The saturation field of the spin-3/2 XXZ chain with single-ion anisotropy and biquadratic exchange

Each site n ∈ ℤ has a spin Sₙ of length 3/2 (ħ = 1), and

H = H₀ − h Sᶻ_total, with H₀ = Σₙ [SˣₙSˣₙ₊₁ + SʸₙSʸₙ₊₁ + 0.5 SᶻₙSᶻₙ₊₁ − 0.5 (Sᶻₙ)² − 0.2 (Sₙ·Sₙ₊₁)²].

Bracket h_sat, the least h at which the polarized state is a ground state.

Bounds and percentage ranges are rounded outwards (lower ends down, upper ends up), sometimes with a tiny safety margin. Excesses come from the printed numbers.

The polarized state has ⟨H₀⟩ = 0.5 × 9/4 − 0.5 × 9/4 − 0.2 × 81/16 = −1.0125 per site. A magnon (one spin lowered by a step) of momentum k costs h + T(k), with T(k) = 0.4 + 2.1 cos k.

With u = cos k, h + T = h + 2.1u + 0.4. This is h + 2.5 at k = 0 and h − 1.7 at k = π. Over all k, the largest root in h occurs at k = π. Below it a magnon lowers the energy, so h_sat ≥ h₁ = 1.7, where h + T = 2.1(u + 1).

N magnons that change H₀ by E prove h_sat ≥ −E/N. A site named twice is lowered twice. On Bloch sums of the magnon pairs S₁S₁, S₁S₂, S₁S₃ and S₁S₄ with momentum 0, H₀ changes by [[−2.6, 2.2√3, 0, 0], [2.2√3, 0.2, 2.1, 0], [0, 2.1, 0.8, 2.1], [0, 0, 2.1, 0.8]], with lowest level at most −5.5329, so h_sat ≥ 2.7664, above h₁. Each row below limits the span from the first magnon to the last, in sites, which cramps the larger N.

N | greatest span | states | momentum | mean span | h_sat ≥ | above h₁?
2 | 48 | 49 | 0 | 0.5 | 2.7689 | yes
3 | 24 | 325 | π | 0.8 | 3.0976 | yes
4 | 12 | 454 | 0 | 2.9 | 2.9016 | yes
5 | 8 | 478 | π | 3.9 | 2.9968 | yes
6 | 6 | 392 | 0 | 4.1 | 3.0335 | yes

The three magnons favour S₁S₁S₁ (42%), S₁S₁S₂ (20%) and S₁S₂S₂ (20%), with the rest spread over other configurations.

From above, H is the sum of the translates of

K = Sˣ₁Sˣ₂ + Sʸ₁Sʸ₂ + (1/2) Sᶻ₁Sᶻ₂ − (1/4) [(Sᶻ₁)² + (Sᶻ₂)²] − (1/5) (S₁·S₂)² − h[(1/2) (Sᶻ₁ + Sᶻ₂)],

whose polarized state lies below all its states with 1, 2, 3 and 4 magnons beyond h ≈ 1.700, 3.500, 3.70000 and 1.750 respectively (no larger number needs more than the highest of these), so h_sat ≤ 3.70001. Longer runs of sites, and added terms that cancel between translates, give these upper bounds:

cluster | equal shares | best terms added | excess over 3.0976 | time
S₁S₂ | 3.70001 | 3.70001 | 19% | 0.03 s
S₁S₂S₃ | 4.126 | 3.453 | 11% | 0.06 s
S₁…S₄ | 3.956 | 3.264 | 5.4% | 0.2 s

So 3.0976 ≤ h_sat ≤ 3.264, which exceeds h₁ by 82.2 to 92.0%. The lower bound comes from the row with N = 3 and greatest span 24, and the upper from the row S₁…S₄, by separate certificates that are not printed.